The ground-state spin of Cr₁₁ as an 11-site fragment of the face-centred cubic lattice

All 11 sites are Cr³⁺ (s = 3/2). H = Σ J Sᵢ·Sⱼ over 18 bonds (model values, cm⁻¹):
J = 16 on 1–3, 1–5, 1–7, 2–4, 2–6, 2–8, 3–5, 3–7, 4–6, 4–8, 5–7, 5–9, 5–11, 6–8, 6–10, 6–11, 9–11, 10–11
Without diagonalizing, which total spin from 1/2 to 33/2 has the least energy E(S)? M is the total Sᶻ.

Bounds are rounded outwards (lower ones down, upper ones up). Differences and the percentage come from the printed bounds.

Lieb–Mattis fails on the loop 1–3–5–1, with its 3 antiferromagnetic bonds. A best collinear state turns 2, 3, 5, 6 down and frustrates 1–7, 2–6, 3–5, 4–8, 9–11, 10–11, for an energy −648 + 2×216 = −216 and |M| = 9/2. Others tie with it at |M| = 3/2.

S(A) sums the spins on the sites A, and a ⊗ b → c gives the sizes of two spins and of their sum. In a coupled state Sᵢ acts as gᵢS(A) (projection theorem), with g = 1 at first. Joining A to B adds the energy K times the product S(A)·S(B), where K = Σ J gᵢgⱼ over the bonds between them:
  Align S(4,10) to 3: g = 1/2.
  S₂ with S₈, 3/2 ⊗ 3/2 → 0: product (0 − 3.75 − 3.75)/2 = −3.75, K = 16, energy −60.
  S₁ with S₇, 3/2 ⊗ 3/2 → 0: product (0 − 3.75 − 3.75)/2 = −3.75, K = 16, energy −60.
  S(4,10) with S₆, 3 ⊗ 3/2 → 3/2: product (3.75 − 12 − 3.75)/2 = −6, K = 2×16×(1/2) = 16, energy −96; g scales by (12 − 6)/3.75 = 8/5 and −3/5.
  S₉ with S₁₁, 3/2 ⊗ 3/2 → 1: product (2 − 3.75 − 3.75)/2 = −2.75, K = 16, energy −44; g scales by 1/2 and 1/2.
  S₃ with S(9,11), 3/2 ⊗ 1 → 5/2: product (8.75 − 3.75 − 2)/2 = 1.5, K = 0, energy 0; g scales by (3.75 + 1.5)/8.75 = 3/5 and 2/5.
  S(3,9,11) with S₅, 5/2 ⊗ 3/2 → 1: product (2 − 8.75 − 3.75)/2 = −5.25, K = 16×(3/5) + 2×16×(1/5) = 16, energy −84; g scales by (8.75 − 5.25)/2 = 7/4 and −3/4.
  S(3,5,9,11) with S(4,6,10), 1 ⊗ 3/2 → 1/2: product (0.75 − 2 − 3.75)/2 = −2.5, K = 16×(−3/5)×(7/20) + 16×(7/20)×(4/5) = 1.12, energy −2.8.
So min E ≤ −2×60 − 96 − 44 − 84 − 2.8 = −346.8, with S = 1/2 carried by S(3,4,5,6,9,10,11). A matrix-product state certifies E(1/2) ≤ −364.17. Any sector with a lower bound above that is out.

Split H − 32M into solvable pieces, whose minima add up to a lower bound. M′ is a piece's own M:
  8 S(5,9,11)² − 16M′ is least at spin 1/2: 8×0.75 − 16×(1/2) = −2; likewise S(6,10,11)²
  8 S(1,3,5,7)² − 32M′ is least at spin 1: 8×2 − 32×1 = −16; likewise S(2,4,6,8)²
The pieces' fields total 32 on 1, 2, 3, 4, 7, 8; 32 + 16 = 48 on 5, 6; 16 on 9, 10; 2×16 = 32 on 11. The field missing or in excess on single spins costs at most 4×16×(3/2) = 96. Subtract the squares' s(s+1) terms, 420. The sum is −2×2 − 2×16 − 96 − 420 = −552, so at M = S, E(S) ≥ −552 + 32S. That reaches −364.17 at S ≈ 5.87, and excludes S ≥ 13/2.

A moment bound minimizes ⟨H⟩ requiring only ⟨O†O⟩ ≥ 0 for spin polynomials O of a given degree (at degree 3, scalars and vectors on connected sites), and that S² acts as S(S+1) in the moments used. Optimality adds two facts about a sector's lowest state: ⟨[H, Sᵢ·Sⱼ×Sₖ]⟩ = 0, and ⟨[O, [H, O]]⟩ ≥ 0 for O = Σ c Sᵢ·Sⱼ. Certified bounds on E(S) (costs are for S = 1/2), with a dash where one wasn't run:
S | multiplets | degree 1 (13 moments, <0.1 s) ≥ | degree 2 (188, 0.1 s) ≥ | + optimality (188, 0.2 s) ≥ | + degree 3 (635, 0.6 s) ≥ | trial ≤
1/2 | 29,150 | −420.01 | −374.26 | −372.85 | −369.13 | −364.17
3/2 | 52,844 | −420.01 | −375.53 | −373.83 | −369.06 | −363.70
5/2 | 67,232 | −420.01 | −370.59 | −368.83 | −364.12 | −362.25
7/2 | 71,060 | −418.88 | −359.61 | – | – | –
9/2 | 65,680 | −412.23 | −342.85 | – | – | –
11/2 | 54,220 | −399.77 | −320.44 | – | – | –
The spins not listed are already excluded.

Degree 1 removes none; degree 2 removes S = 7/2, 9/2 and 11/2; optimality removes none; degree 3 removes S = 5/2. E(1/2) is enclosed to 4.96 cm⁻¹ (1.4% of 364.17). The bounds don't decide between S = 1/2 and 3/2. The trial energy for S = 3/2 is 0.47 cm⁻¹ above that for 1/2, and E(3/2) is enclosed to 5.36.

Uncertified, symmetrized ⟨Sᵢ·Sⱼ⟩ at S = 1/2 in the last relaxation (trial state in brackets), for one bond of each symmetry class: −1.48 (−1.25) on 1–3, −0.84 (−1.08) on 1–5, −1.83 (−1.55) on 5–9, −0.72 (−0.67) on 5–11, −2.02 (−2.16) on 9–11.